Casimir inequalities for a spin-½ Heisenberg strip with four sites, five hexagons and four octagons per cell

Each cell n ∈ ℤ has spins aₙ, bₙ, cₙ and dₙ of length ½ (ħ = 1), and

H = Σₙ [aₙ·bₙ + bₙ·dₙ + cₙ·aₙ₊₁ + dₙ·cₙ₊₁ + aₙ·aₙ₊₁ + dₙ·dₙ₊₁].

Bound the ground-state energy per cell, e, in exact rationals by adding angular momenta.

Bounds and percentage ranges are rounded outwards (lower ends down, upper ends up), but a fraction's decimal after ≈ is rounded to the nearest. The gap and percentages come from the printed bounds.

Averaged over n, let x = ⟨aₙ·bₙ + bₙ·dₙ + cₙ·aₙ₊₁ + dₙ·cₙ₊₁⟩/4 and y = ⟨aₙ·aₙ₊₁ + dₙ·dₙ₊₁⟩/2, so that e = 4x + 2y. A block here is two groups of spins, with one coupling inside each and one between them. The pairs in a group of total length A add up to [A(A + 1) − Σs(s + 1)]/2, and groups of lengths A ≥ B have a scalar product in [−B(A + 1), AB]. A block's lowest level, averaged over its images under the lattice's symmetries, is a linear inequality on the means, and a linear program combines these.

Single bonds give x ≥ −3/4 and y ≥ −3/4, so e ≥ −3 − 3/2 = −9/2 = −4.5.

Blocks of three spins:
- b₁·(a₁ + d₁) ≥ −½×(1 + 1), so x ≥ −1/2 (the last optimum had −3/4).
- a₁·(b₁ + a₂) ≥ −½×(1 + 1), so x + y ≥ −1 (was −3/2).
Then e = 2x + 2(x + y) ≥ −1 − 2 = −3. An optimal point is x = −1/2, y = −1/2.

Blocks of four spins:
- a₂·(a₁ + c₁ + b₂) ≥ −½×(3/2 + 1), so 2x + y ≥ −5/4 (was −3/2).
Then e = 2(2x + y) ≥ −5/2 = −2.5. An optimal point is x = −5/12, y = −5/12. Such blocks of five or six gain nothing in x and y alone.

All two-group blocks of up to six among nine consecutive spins (ordered a₁, b₁, c₁, d₁, a₂, …), with 14 unknowns, stay at −5/2.

From above, take products of blocks in which two groups at full length are coupled to their least total spin. The projection theorem gives the moments, and a bond between blocks has their product. Periods of 1 and 2 cells were searched.
- Single spins, repeated every two cells: point a₁, c₁, d₁, b₂ up and b₁, a₂, c₂, d₂ down. Then x = −1/4 and y = −1/4, so e ≤ −3/2 = −1.5.
- Pairs: nothing lower was found.
- Up to five spins, repeated every two cells: couple a₁ + c₁ + b₂ (spin 3/2) with a₂ to total spin 1, pointing up, so that, for example, ⟨a₁·a₂⟩ = −5/12, ⟨aᶻ₁⟩ = 5/12 and ⟨aᶻ₂⟩ = −1/4; likewise b₁ + c₂ + d₂ with d₁, pointing down. Then x = (−4×25/144 − 4×5/12)/8 = −85/288 and y = (−2×5/12 − 2×5/48)/4 = −25/96, so e ≤ −245/144 ≈ −1.7014.

Numerically, locally translation-invariant density matrices on 11 spins certify e ≥ −2.236 (1 s for the best cluster tried), and a matrix-product state of bond dimension 32 certifies e ≤ −2.136 (2 s). The gap between the rational bounds −5/2 and −245/144 is 0.799, about 37% of |e| ≈ 2.136. By the numerical bounds, the rational lower bound's own error is 33 to 46% of that gap.

The matrix-product state has x = −0.399 and y = −0.271 (uncertified).

With coupling J on the y bonds, e = 4x + 2Jy. Other blocks then matter too:
- a₂·(a₁ + c₁ + b₂ + a₃) ≥ −½×(2 + 1), so x + y ≥ −3/4.
- a₂·(a₁ + a₃) ≥ −½×(1 + 1), so y ≥ −1/2.

J | optimal x, y | e ≥
0 to 2 | −1/2, −1/4 | −2 − (1/2)J
2 to 4 | −1/4, −1/2 | −1 − J